Freezing one spin at a time: a lower bound for a C₁₄H₁₄ dication with one hexagon in the Hubbard model

The neutral parent is C₁₄H₁₄, with the SMILES C=CC(=C)C1=CC(=C)C=C(C=C)C1=C. Its 14 carbons, numbered in that order, have one π orbital each, and the 14 bonds are 1–2–3–4, 5–6–7–8, 9–10–11–12, 13–14, 3–5, 5–13, 7–9 and 10–13. The Hamiltonian is H = −t Σ hᵢⱼ + U Σ nᵢ↑nᵢ↓, where hᵢⱼ = Σσ (c†ᵢσ cⱼσ + h.c.) hops along a bond. Here t = 1 and U = 1, so energies are in units of t.

We bound E₀, the lowest energy of this finite lattice model with 12 π electrons, from below using only 14×14 matrices.

Bounds are rounded outwards (lower ones down, upper ones up), unless marked “about”. Gaps and percentages come from the printed numbers.

The Hückel levels are ±2.3741, ±1.8340, ±1.5720, ±1.2336, ±0.7957, ±0.5479 and ±0.2716, so 12 free electrons close a shell below a gap of 0.2763. Minimizing the one-body part and the interaction separately gives about −16.71. From above, the best determinant found gives −14.049 and a matrix-product state of bond dimension 200 gives E₀ ≤ −14.302, a correlation energy of 0.253.

Every multiplet has a state with six electrons of each spin. Write H = H↑ + H↓, where H↑ has the up spins' one-body terms and half of the interaction. The down electrons don't move in H↑ (a Falicov–Kimball model), so its minimum is found by freezing them on six atoms, raising those by 0.5, and filling the lowest six levels. H↓ has the same minimum. There are 3,003 patterns, and all were bounded in interval arithmetic in 0.4 s. These are the lowest eight and the highest two. A bond is cut if just one of its ends holds a frozen electron.

frozen on | equivalent patterns | bonds cut | moving electrons there | energy ≥
{4, 5, 8, 10, 12, 14} | 1 | 10 | 1.67 | −7.3953
{4, 8, 9, 10, 12, 14} | 1 | 7 | 1.70 | −7.3912
{4, 6, 8, 9, 12, 14} | 1 | 8 | 1.71 | −7.3906
{4, 5, 6, 8, 12, 14} | 1 | 7 | 1.71 | −7.3896
{4, 6, 8, 10, 12, 14} | 1 | 9 | 1.71 | −7.3878
{4, 5, 8, 9, 12, 14} | 1 | 9 | 1.71 | −7.3868
{4, 5, 6, 8, 9, 14} | 1 | 8 | 1.73 | −7.3832
{1, 6, 8, 9, 12, 14} | 1 | 8 | 1.69 | −7.3829
{1, 2, 3, 10, 11, 13} | 1 | 6 | 2.51 | −6.9956
{1, 2, 3, 7, 11, 13} | 1 | 10 | 2.49 | −6.9905

With {4, 5, 8, 10, 12, 14} frozen, the filled levels are −2.194, −1.713, −1.425, −1.078, −0.620 and −0.365, and the next is 0.105. Before rounding, the filled levels add up to the table's first energy, so E₀ ≥ 2×(−7.3953) = −14.7906. That closes 80% of the distance from −16.71 to the upper bound and leaves 193% of the correlation energy.

Nothing yet makes the frozen and the moving electrons share one density, as the two spins do at Sᶻ = 0 in any multiplet. Adding Σ wᵢ(nᵢ↑ − nᵢ↓) to H↑ and subtracting it from H↓ leaves H unchanged, and keeps the halves mirror images. A moving electron now pays wᵢ and a frozen one −wᵢ. The table gives densities per spin and atom for the pattern above, each rounded on its own, and tuned values of w, with w₁ = 0.

atom | frozen | moving | trial state | w
1 | 0 | 0.55 | 0.48 | 0
2 | 0 | 0.49 | 0.49 | 0.01
3 | 0 | 0.58 | 0.47 | 0.01
4 | 1 | 0.29 | 0.42 | −0.05
5 | 1 | 0.37 | 0.44 | 0.01
6 | 0 | 0.52 | 0.42 | −0.01
7 | 0 | 0.50 | 0.46 | 0.02
8 | 1 | 0.11 | 0.23 | −0.11
9 | 0 | 0.52 | 0.43 | −0.01
10 | 1 | 0.37 | 0.45 | 0
11 | 0 | 0.60 | 0.48 | 0.01
12 | 1 | 0.32 | 0.45 | −0.02
13 | 0 | 0.56 | 0.46 | 0.01
14 | 1 | 0.20 | 0.32 | −0.07

lowest patterns now | bonds cut | filled levels' sum ≥ | Σw over the pattern | energy ≥
{1, 3, 4, 6, 7, 11} | 8 | −7.2441 | −0.02 | −7.2241
{1, 5, 7, 8, 10, 14} | 10 | −7.3730 | −0.15 | −7.2230
{1, 3, 4, 6, 7, 13} | 9 | −7.2430 | −0.02 | −7.2230
{2, 5, 7, 8, 10, 14} | 11 | −7.3617 | −0.14 | −7.2217
{5, 7, 8, 10, 12, 14} | 10 | −7.3909 | −0.17 | −7.2209
{1, 3, 4, 6, 11, 13} | 10 | −7.2506 | −0.03 | −7.2206

So E₀ ≥ 2×(−7.2241) = −14.4482, and the gap shrinks by 70%, to 58% of the correlation energy. For other U and electron numbers N the same steps give:

U | N | a lowest pattern at w = 0 | bonds cut | E₀ ≥ | with tuned w | E₀ ≤ (determinant)
−4 | 12 | {1, 3, 6, 9, 11, 13} | 13 | −32.713 | −32.574 | −30.073
0.5 | 12 | {4, 6, 8, 9, 12, 14} | 8 | −15.692 | −15.479 | −15.376
2 | 12 | {4, 5, 8, 10, 12, 14} | 10 | −13.338 | −12.822 | −11.572
4 | 12 | {2, 4, 5, 8, 12, 14} | 9 | −11.411 | −10.692 | −8.121
8 | 12 | {1, 2, 4, 5, 12, 14} | 7 | −9.578 | −8.711 | −5.506
16 | 12 | {1, 2, 4, 5, 12, 14} | 7 | −8.346 | −7.650 | −4.477
1 | 10 | {1, 4, 8, 9, 14} | 6 | −14.621 | −14.036 | −13.711
1 | 14 | {1, 3, 6, 8, 9, 11, 13} | 14 | −14.289 | −14.289 | −13.757